The order of the low levels of CH₂⁶⁺ (line with spacings R and 3R/2, R = 1 bohr)

Two electrons move in the continuum around fixed nuclei: H(1), H(2) and C lie on a line in that order, with spacings R and 3R/2, where R = 1. In atomic units Ĥ = h₁ + h₂ + 1/r₁₂, with h = −∇²/2 − 1/r_H(1) − 1/r_H(2) − 6/r_C. Energies omit the nuclear repulsion, 1/1 + 6/1.5 + 6/2.5 = 7.4. The point group is C∞v, of whose rotations about the z axis only multiples of 45° are used to sort the states. Levels are numbered 1¹Σ⁺, 2¹Σ⁺, … in each sector. How much of their order can be proved?

Bounds are rounded outwards (lower ones down, upper ones up). Gaps come from the printed numbers.

The states of h below −1.46 are counted by the eigenvalues above 1 of its Birman–Schwinger kernel. Expanding that in 1950 Sturmians, with a bound on the rest, shows that eigenvalue number 32 is at most 0.981, so there are only 31: 11×σ + 6×π + 3×δ + φ. Gaussian orbitals |i⟩ approximate those, and 3×π + 6×σ + δ more allow for correlation. Bounds on their residuals prove h ≥ Σ eᵢ|i⟩⟨i| − 1.46(1 − P), where P projects on all 45. These are the main ones used below, with their radius about the centre of charge, their mean inverse distance from each kind of centre (which shows where they sit) and their e:

orbital | √⟨r²⟩ | ⟨1/r_H(1)⟩ | ⟨1/r_H(2)⟩ | ⟨1/r_C⟩ | e
1σ | 0.575 | 0.40 | 0.67 | 6.01 | −19.089
2σ | 0.853 | 0.56 | 1.13 | 1.38 | −6.024
1π | 1.00 | 0.40 | 0.64 | 1.51 | −5.523
3σ | 1.30 | 0.33 | 0.50 | 1.53 | −5.327
4σ | 1.5 | 1.09 | 1.39 | 0.79 | −4.111
2π | 1.6 | 0.55 | 0.77 | 0.71 | −3.184
5σ | 1.9 | 0.49 | 0.68 | 0.67 | −2.959
1δ | 1.8 | 0.38 | 0.53 | 0.71 | −2.861

Without repulsion a configuration has its bare energy, the sum of its e. A state with an electron outside P is only known to lie above −19.089 − 1.46 = −20.549, a ceiling on every bound from these orbitals. Bazley's projection restores part of the repulsion: by Cauchy–Schwarz, 1/r₁₂ is at least the operator that is (Q r₁₂ Q)⁻¹ on a set Q of configurations and 0 elsewhere, so that replacement lowers every level. Here Q holds all 2025 products, and the true Ĥ in the same space gives upper bounds (30 s). Each gap is relative to the level's distance below the one-electron ion at −19.067.

level | leading configuration (uncertified) | its bare energy | lower | upper | gap
1¹Σ⁺ | (1σ)² 99% | −19.089 − 19.089 = −38.178 | −34.815 | −34.532 | 1.8%
1³Σ⁺ | 1σ 2σ 95% | −19.089 − 6.024 = −25.113 | −24.026 | −23.996 | 0.61%
2¹Σ⁺ | 1σ 2σ 93% | −19.089 − 6.024 = −25.113 | −23.923 | −23.873 | 1.0%
1³Π | 1σ 1π 97% | −19.089 − 5.523 = −24.612 | −23.333 | −23.299 | 0.80%
2³Σ⁺ | 1σ 3σ 96% | −19.089 − 5.327 = −24.416 | −23.237 | −23.204 | 0.80%
1¹Π | 1σ 1π 95% | −19.089 − 5.523 = −24.612 | −23.221 | −23.165 | 1.4%
3¹Σ⁺ | 1σ 3σ 95% | −19.089 − 5.327 = −24.416 | −23.090 | −23.027 | 1.6%
3³Σ⁺ | 1σ 4σ 93% | −19.089 − 4.111 = −23.200 | −22.496 | −22.463 | 0.97%
4¹Σ⁺ | 1σ 4σ 89% | −19.089 − 4.111 = −23.200 | −22.441 | −22.395 | 1.4%
2³Π | 1σ 2π 95% | −19.089 − 3.184 = −22.273 | −21.626 | −21.587 | 1.5%
2¹Π | 1σ 2π 93% | −19.089 − 3.184 = −22.273 | −21.610 | −21.567 | 1.7%
4³Σ⁺ | 1σ 5σ 95% | −19.089 − 2.959 = −22.048 | −21.455 | −21.417 | 1.6%
5¹Σ⁺ | 1σ 5σ 94% | −19.089 − 2.959 = −22.048 | −21.447 | −21.405 | 1.8%
1³Δ | 1σ 1δ 96% | −19.089 − 2.861 = −21.950 | −21.302 | −21.262 | 1.8%
1¹Δ | 1σ 1δ 95% | −19.089 − 2.861 = −21.950 | −21.300 | −21.260 | 1.8%

The same calculation puts every other level at −21.170 or above, so exactly 5·1 + 3·2 + 4·3 + 3·6 = 41 states lie lower, counting each level's spin and spatial degeneracy. The proved order is 1¹Σ⁺ < 1³Σ⁺ < 2¹Σ⁺ < 1³Π < {2³Σ⁺, 1¹Π} < 3¹Σ⁺ < 3³Σ⁺ < 4¹Σ⁺ < {2³Π, 2¹Π} < {4³Σ⁺, 5¹Σ⁺} < {1³Δ, 1¹Δ}, with overlapping enclosures in braces.

Separate Temple–Lehmann bounds with correlated Gaussians narrow 1¹Σ⁺ to [−34.54132205, −34.54131470], 1³Σ⁺ to [−23.99891, −23.99761], 2¹Σ⁺ to [−23.8786, −23.8747], 1³Π to [−23.30196, −23.30068], 3¹Σ⁺ to [−23.0363, −23.0311] and 4¹Σ⁺ to [−22.416, −22.398].

Where one configuration makes up at least half of both a triplet and a singlet of the same symmetry, the best of these enclosures test Hund's rule. The means are those of the pure configuration in each spin:

configuration | levels | ⟨r₁₂⟩ | ⟨1/r₁₂⟩ | singlet − triplet | lower level
1σ 2σ | 1³Σ⁺, 2¹Σ⁺ | 1.03, 1.00 | 1.18, 1.37 | [0.11901, 0.12421] | triplet
1σ 1π | 1³Π, 1¹Π | 0.889, 0.843 | 1.36, 1.57 | [0.07968, 0.13696] | triplet
1σ 3σ | 2³Σ⁺, 3¹Σ⁺ | 0.966, 0.938 | 1.24, 1.49 | [0.1677, 0.2059] | triplet
1σ 4σ | 3³Σ⁺, 4¹Σ⁺ | 1.80, 1.79 | 0.718, 0.788 | [0.047, 0.098] | triplet
1σ 2π | 2³Π, 2¹Π | 1.75, 1.74 | 0.695, 0.719 | [−0.023, 0.059] | undecided
1σ 5σ | 4³Σ⁺, 5¹Σ⁺ | 1.91, 1.91 | 0.641, 0.659 | [−0.030, 0.050] | undecided
1σ 1δ | 1³Δ, 1¹Δ | 1.65, 1.65 | 0.707, 0.710 | [−0.038, 0.042] | undecided